5-state Potts model on the hcp lattice, with J₁, J₁′, J₂, J₃ and J₄

The infinite hcp lattice consists of the integer points (x, y, z) with x − y ≡ 0 mod 3 for even z and x − y ≡ 1 mod 3 for odd z, with metric R² = x² + xy + y² + 2z². Each site has one of 5 colours s, and H = Σ J δ(sᵢ, sⱼ), counting each pair once, with couplings labelled by symmetry class.

class | R² | example | pairs per site
1 | 3 | (0,0,0) to (1,1,0), Δz = 0 | 3
1′ | 3 | (0,0,0) to (1,0,1), Δz = ±1 | 3
2 | 6 | (0,0,0) to (0,2,1) | 3
3 | 8 | (0,0,0) to (0,0,2) | 1
4 | 9 | (0,0,0) to (2,1,1), Δz = ±1 | 6

Bound the ground-state energy per site, E₀, for (J₁, J₁′, J₂, J₃, J₄) = (8, −2, 4, 4, −1), (5, 1, 2, −2, −2) and (4, 2, 2, 3, 4).

With spatial averages P = ⟨δ(sᵢ, sⱼ)⟩, the energy per site is E = 3J₁P₁ + 3J₁′P₁′ + 3J₂P₂ + J₃P₃ + 6J₄P₄. An inequality that holds in every state of a small cluster can be averaged over all the cluster's symmetry images. That makes it a linear constraint on these moments in any configuration, periodic or not. Below, a, b, c, … are the values on a cluster's sites, in order, and brackets give the classes of their pairs. Each step adds a constraint that the last optimum violates, and minimizes E again. The steps were picked from a wider search, with the final certificate known.

For (8, −2, 4, 4, −1), E = 24P₁ − 6P₁′ + 12P₂ + 4P₃ − 6P₄. Term by term, E ≥ −12 at the moments (P₁, P₁′, P₂, P₃, P₄) = (0, 1, 0, 0, 1).
On the triangle a (0,0,0), b (1,0,1), c (0,0,2) [ab, bc in class 1′; ac in 3], weights 1, −1, 1 give ⟨Σ N²⟩ = 3 − 4P₁′ + 2P₃ ≥ 1, or L₁ = 1 − 2P₁′ + P₃ ≥ 0. Here N is the total weight of the sites of one colour, and 5 integers with a given sum have the least Σ N² when as equal as possible. It was −1 at the last optimum; now linear programming gives E ≥ −9 at (0, 1/2, 0, 0, 1).
On the triangle a (0,0,0), b (−1,2,0), c (2,1,1) [ab in 1; ac, bc in 4], weights 1, 1, −1 give ⟨Σ N²⟩ = 3 + 2P₁ − 4P₄ ≥ 1, or L₂ = 1 + P₁ − 2P₄ ≥ 0. It was −1; now E ≥ −6 at (0, 1/2, 0, 0, 1/2).
On the tetrahedron a (0,0,0), b (1,1,0), c (−1,2,0), d (0,−1,1) [ab, ac, bc in 1; ad in 1′; bd, cd in 4], weights 1, 1, 1, −1 give ⟨Σ N²⟩ = 4 + 6P₁ − 2P₁′ − 4P₄ ≥ 1+1, or L₃ = 1 + 3P₁ − P₁′ − 2P₄ ≥ 0. It was −1/2; now E ≥ −9/2 at (0, 1/2, 0, 0, 1/4).
On the regular tetrahedron a (2,−1,0), b (0,0,0), c (1,1,0), d (1,0,1) [ab, ac, bc in 1; ad, bd, cd in 1′], weights 1, 1, 1, −1 give ⟨Σ N²⟩ = 4 + 6P₁ − 6P₁′ ≥ 1+1, or L₄ = 1 + 3P₁ − 3P₁′ ≥ 0. It was −1/2; now E ≥ −4 at (0, 1/3, 0, 0, 1/3).
The certificate is E + 4 = 3L₃ + L₄ + 12P₁ + 12P₂ + 4P₃, in which no term is negative. From above, a search of periodic cells suggests colour 1 at (0,0,0), (1,0,3); colour 2 at (0,3,0), (0,2,3); colour 3 at (1,0,1), (0,0,2); otherwise colour 4, with periods (1,1,2), (1,1,−2), (−2,4,0) (8-site cell). Per cell 0 of 24, 8 of 24, 0 of 24, 0 of 8 and 16 of 48 pairs are alike, which matches the optimum, so E₀ = −4.
Relative to the ordering energy (a uniformly random configuration’s energy minus this one’s), 28/5 + 4 = 48/5, the gap went 83%, 52%, 21%, 5.2%, 0, and dropping one constraint reopens it to 10% (L₃) or 5.2% (L₄). For general couplings the multipliers are −3J₄ on L₃, J₄ − J₁′ on L₄, 3J₁ + 3J₁′ + 6J₄ on P₁, 3J₂ on P₂ and J₃ on P₃. Varying J₂ alone, the proof holds for J₂ ≥ 0. Below 0 the structure is beaten by colour 1 where x + y − z ≡ 0 mod 3; colour 2 for 1; otherwise colour 3 (6-site cell), with moments (0, 1/3, 1/3, 0, 1/3).

For (5, 1, 2, −2, −2), E = 15P₁ + 3P₁′ + 6P₂ − 2P₃ − 12P₄. With L₁ to L₄, E ≥ −8 at (0, 0, 0, 1, 1/2).
On the regular octahedron a (0,0,0), b (1,1,0), c (−1,2,0), d (1,0,1), e (−1,1,1), f (0,2,1) [ab, ac, bc, de, df, ef in 1; ad, ae, bd, bf, ce, cf in 1′; af, be, cd in 2], unit weights give ⟨Σ N²⟩ = 6 + 12P₁ + 12P₁′ + 6P₂ ≥ 4+1+1+1+1, or L₅ = −1 + 6P₁ + 6P₁′ + 3P₂ ≥ 0. It was −1; now E ≥ −43/6 at (1/18, 1/9, 0, 1, 19/36).
The certificate is E + 43/6 = 4L₂ + 2L₃ + (5/6)L₅ + (7/2)P₂ + 2(1 − P₃). Take colour 1 where 4x − y ≡ 0, 7 mod 18; colour 2 for 9, 16; colour 3 for 6, 13; colour 4 for 1, 12; otherwise colour 5 (12-site cell). Per cell 2 of 36, 4 of 36, 0 of 36, 12 of 12 and 38 of 72 pairs are alike, which matches the optimum, so E₀ = −43/6.
Relative to the ordering energy, 2 + 43/6 = 55/6, the gap went 9.1%, 0, and dropping one constraint reopens it to 20% (L₂), 3.6% (L₃) or 9.1% (L₅). As P₁ = 1/18 − (1/3)L₂ + (1/3)L₃ + (1/18)L₅ − (1/6)P₂, any configuration within ε of E₀ has 1/18 − (1/12)ε ≤ P₁ ≤ 1/18 + (1/6)ε.

For (4, 2, 2, 3, 4), E = 12P₁ + 6P₁′ + 6P₂ + 3P₃ + 24P₄. With L₁ to L₅, E ≥ 1 at (0, 1/6, 0, 0, 0).
On a (0,0,0), b (1,1,0), c (−1,2,0), d (1,0,1), e (2,1,1), f (0,2,1) [ab, ac, bc, de, df, ef in 1; ad, bd, be, bf, cf in 1′; af, cd in 2; ae, ce in 4], unit weights give ⟨Σ N²⟩ = 6 + 12P₁ + 10P₁′ + 4P₂ + 4P₄ ≥ 4+1+1+1+1, or L₆ = −1 + 6P₁ + 5P₁′ + 2P₂ + 2P₄ ≥ 0. It was −1/6; now E ≥ 6/5 at (0, 1/5, 0, 0, 0).
On the tetrahedron a (0,0,0), b (2,1,1), c (−1,4,1), d (0,0,2) [ad in 3; ab, bd in 4; bc in a further class 4′, with R² = 9; ac, cd in a further class 7, with R² = 15], weights 1, 1, −1, 1 give ⟨Σ N²⟩ = 4 + 2P₃ + 4P₄ − 2P₄′ − 4P₇ ≥ 1+1, or 1 + P₃ + 2P₄ − P₄′ − 2P₇ ≥ 0. On a (0,2,−1), b (2,−1,0), c (0,0,0), d (3,0,0), e (1,1,0), f (0,2,1) [bc, bd, be, ce, de in 1; ae, ef in 1′; ac, cf in 2; af in 3; ab, ad, bf, df in 4; cd in 4′], unit weights give ⟨Σ N²⟩ = 6 + 10P₁ + 4P₁′ + 4P₂ + 2P₃ + 8P₄ + 2P₄′ ≥ 4+1+1+1+1, or −1 + 5P₁ + 2P₁′ + 2P₂ + P₃ + 4P₄ + P₄′ ≥ 0. On the octahedron a (1,1,0), b (2,2,0), c (0,3,0), d (1,0,1), e (−1,1,1), f (0,2,1) [ab, ac, bc, de, df, ef in 1; ad, af, cf in 1′; ae, bf in 2; bd, cd, ce in 4; be in 7], unit weights give ⟨Σ N²⟩ = 6 + 12P₁ + 6P₁′ + 4P₂ + 6P₄ + 2P₇ ≥ 4+1+1+1+1, or −1 + 6P₁ + 3P₁′ + 2P₂ + 3P₄ + P₇ ≥ 0. Adding these three with weights 1, 1 and 2 cancels P₄′ and P₇ and leaves L₇ = −2 + 17P₁ + 8P₁′ + 6P₂ + 2P₃ + 12P₄ ≥ 0. It was −2/5; now E ≥ 54/37 at (2/37, 5/37, 0, 0, 0).
On the tetrahedron a (0,0,0), b (−1,2,0), c (−2,0,1), d (1,1,2) [ab in 1; ac in 2; bc in 4; ad, bd in a further class 5, with R² = 11; cd in 7], weights 1, 1, 1, −1 give ⟨Σ N²⟩ = 4 + 2P₁ + 2P₂ + 2P₄ − 4P₅ − 2P₇ ≥ 1+1, or 1 + P₁ + P₂ + P₄ − 2P₅ − P₇ ≥ 0. On a (1,0,−1), b (0,2,−1), c (3,0,0), d (2,2,0), e (1,0,1), f (0,2,1) [ab, cd, ef in 1; ac, bd, ce, df in 2; ae, bf in 3; ad, bc, cf, de in 4; af, be in 5], unit weights give ⟨Σ N²⟩ = 6 + 6P₁ + 8P₂ + 4P₃ + 8P₄ + 4P₅ ≥ 4+1+1+1+1, or −1 + 3P₁ + 4P₂ + 2P₃ + 4P₄ + 2P₅ ≥ 0. On the octahedron a (1,1,0), b (2,2,0), c (0,3,0), d (1,0,1), e (−1,1,1), f (0,2,1) [ab, ac, bc, de, df, ef in 1; ad, af, cf in 1′; ae, bf in 2; bd, cd, ce in 4; be in 7], unit weights give ⟨Σ N²⟩ = 6 + 12P₁ + 6P₁′ + 4P₂ + 6P₄ + 2P₇ ≥ 4+1+1+1+1, or −1 + 6P₁ + 3P₁′ + 2P₂ + 3P₄ + P₇ ≥ 0. Adding these three cancels P₅ and P₇ and leaves L₈ = −1 + 10P₁ + 3P₁′ + 7P₂ + 2P₃ + 8P₄ ≥ 0. It was −2/37; now E ≥ 186/125 at (6/125, 17/125, 2/125, 0, 0).
The certificate is E − 186/125 = (72/125)L₆ + (24/125)L₇ + (66/125)L₈ + (39/25)P₃ + (408/25)P₄. Take colour 1 where 4x + 3z ≡ 1, 3 mod 12; colour 2 for 5, 7; colour 3 for 9, 11; colour 4 for 0, 8, 10; otherwise colour 5 (12-site cell). Per cell 6 of 36, 0 of 36, 0 of 36, 0 of 12 and 0 of 72 pairs are alike, and the moments are (1/6, 0, 0, 0, 0), so 186/125 ≤ E₀ ≤ 2. The gap, (24/125)·(5/6) + (66/125)·(2/3) = 64/125, comes from L₇ = 5/6 and L₈ = 2/3. The search did not close it.
Relative to the ordering energy, 51/5 − 2 = 41/5, the gap went 12%, 9.8%, 6.6%, 6.2%, and dropping one constraint widens it to 6.8% (L₆), 6.7% (L₇) or 6.6% (L₈). The simpler choice of colour 1 where 2x − z ≡ 0 mod 6; colour 2 for 3; colour 3 for 2; colour 4 for 4; otherwise colour 5 (6-site cell) has moments (1/6, 0, 0, 1/6, 0), so the certificate's nonzero terms are L₇ = 7/6, L₈ = 1 and P₃ = 1/6, and it lies (24/125)·(7/6) + (66/125)·1 + (39/25)·(1/6) = 253/250 above the lower bound.

The searches whose results were kept took 2 s.